13 repelling beads joined by 20 springs

Classical beads a to m move in three dimensions. Each of the springs ab, af, bc, bm, cd, ci, cl, de, dm, ef, fg, fk, gh, hi, hl, ij, im, jk, jl, lm has the energy r²/2, and each of the 78 pairs of beads adds −ln r, r being their distance. Springs can cross. Enclose the lowest energy E₀.

Bounds are rounded outwards (lower ones down, upper ones up), the best c down, and energies in other dimensions up. Unless stated otherwise, gaps come from the printed bounds.

For any w > 0, −ln r ≥ m(w) − wr²/2 with m = (1 + ln w)/2, and equality at w = 1/r². Giving each pair a weight w leaves Σ m(w) plus a quadratic form in the positions, with the matrix Ω = L − L(w), where L is the springs' graph Laplacian and L(w) that of the weights. So Ω ⪰ 0 proves E₀ ≥ Σ m(w).

Equal weights. The degrees are 2, 3, 4, 3, 2, 4, 2, 3, 4, 3, 2, 4, 4, and det(λ − L) = λ(λ − 4)²(λ² − 5λ + 5)²(λ³ − 11λ² + 31λ − 22)(λ³ − 11λ² + 35λ − 26). Its lowest nonzero root, 1.064568, must cover the eigenvalue 13w of L(w), so w = 0.08188 (rounded down) and E₀ ≥ −58.60.

Paths. There are 20, 30, 28 pairs at graph distances D = 1, 2, 3. Try w = c/D². By Cauchy–Schwarz a pair's r² is at most D times the sum of r² along a shortest path, so it loads each spring there by c/D, shared equally among such paths. The loads, divided by c, are
af ef fg fk: 1 + 4/2 + (17/3)/3 = 4.8889
ab de gh jk: 1 + 3/2 + 6/3 = 4.5
bc bm cd dm hi hl ij jl: 1 + (11/4)/2 + (19/6)/3 = 3.4306
ci cl im lm: 1 + (5/2)/2 + 3/3 = 3.25
Loads up to 1 keep Ω ⪰ 0, so c ≈ 0.2045. The unrounded c gives m ≈ −0.2935, −0.9866, −1.3921 and E₀ ≥ −74.45. Testing Ω directly allows c = 0.3538, for −53.08.

Free weights. E is convex in the Gram matrix of the beads, so its minimum in 12 dimensions is easy to find, and its unrounded distances give the best w, here rounded down.
pairs | D | r | w | m | r in 3D
ab de gh jk | 1 | 2.222 | 0.202 | −0.29974 | 2.23
af ef fg fk | 1 | 2.219 | 0.203 | −0.29727 | 2.21
bc bm cd dm hi hl ij jl | 1 | 1.810 | 0.305 | −0.09372 | 1.55–2.03
ci cl im lm | 1 | 1.757 | 0.324 | −0.06351 | 1.65–1.86
ac am ce em gi gl ik kl | 2 | 3.546 | 0.0795 | −0.76600 | 3.41–3.71
ae gk | 2 | 2.657 | 0.141 | −0.47950 | 2.50
ag ak eg ek | 2 | 3.837 | 0.0679 | −0.84486 | 3.46–4.27
bd hj | 2 | 2.115 | 0.223 | −0.25029 | 1.99
bf df fh fj | 2 | 3.512 | 0.081 | −0.75665 | 3.53
bi bl ch cj di dl hm jm | 2 | 3.038 | 0.108 | −0.61281 | 2.94–3.22
cm il | 2 | 0.956 | 1.09 | 0.54309 | 0.86
ad be gj hk | 3 | 3.249 | 0.0947 | −0.67852 | 3.15
ah aj bg bk dg dk eh ej | 3 | 4.476 | 0.0499 | −0.99887 | 4.25–4.80
ai al cg ck ei el gm km | 3 | 4.242 | 0.0555 | −0.94569 | 4.16–4.41
bh bj dh dj | 3 | 3.965 | 0.0636 | −0.87757 | 3.79–4.28
cf fi fl fm | 3 | 3.854 | 0.0673 | −0.84930 | 3.89
Ω has the diagonal 0.854, 1.346, 1.099, 1.346, 0.854, 2.595, 0.854, 1.346, 1.099, 1.346, 0.854, 1.099, 1.099, and exact elimination finds only the positive pivots 0.854, 0.600, 0.450, 0.850, 0.006, 0.438, 0.360, 0.02, 0.01, 0.02, 0.002, 0.005. So E₀ ≥ −46.38. Weights of 14 digits (0.01 s) give −46.34, and with the best of 150 descents in 3D,
−46.34 ≤ E₀ ≤ −46.00.

Relative to the spring energy, which the virial theorem fixes at 39, the gap is 32% with equal weights, 73% with paths, 18% with the best c and 0.87% with free weights. The relaxed optimum spans 6 dimensions (numerically), with Σx² = 27.3, 26.0, 5.77, 5.77, 0.457, 0.457 along its principal axes. The trial has Σx² = 29.0, 26.6, 10.9. Of the gap, from unrounded values, 1.0% is the quadratic form Ω, and the tangents lose 99.0%, led by the rows of bc (42.6%), ag (13.5%) and ah (9.3%). The best energies found in 1D (−22.31) and in 2D (−43.24) obey the same bound.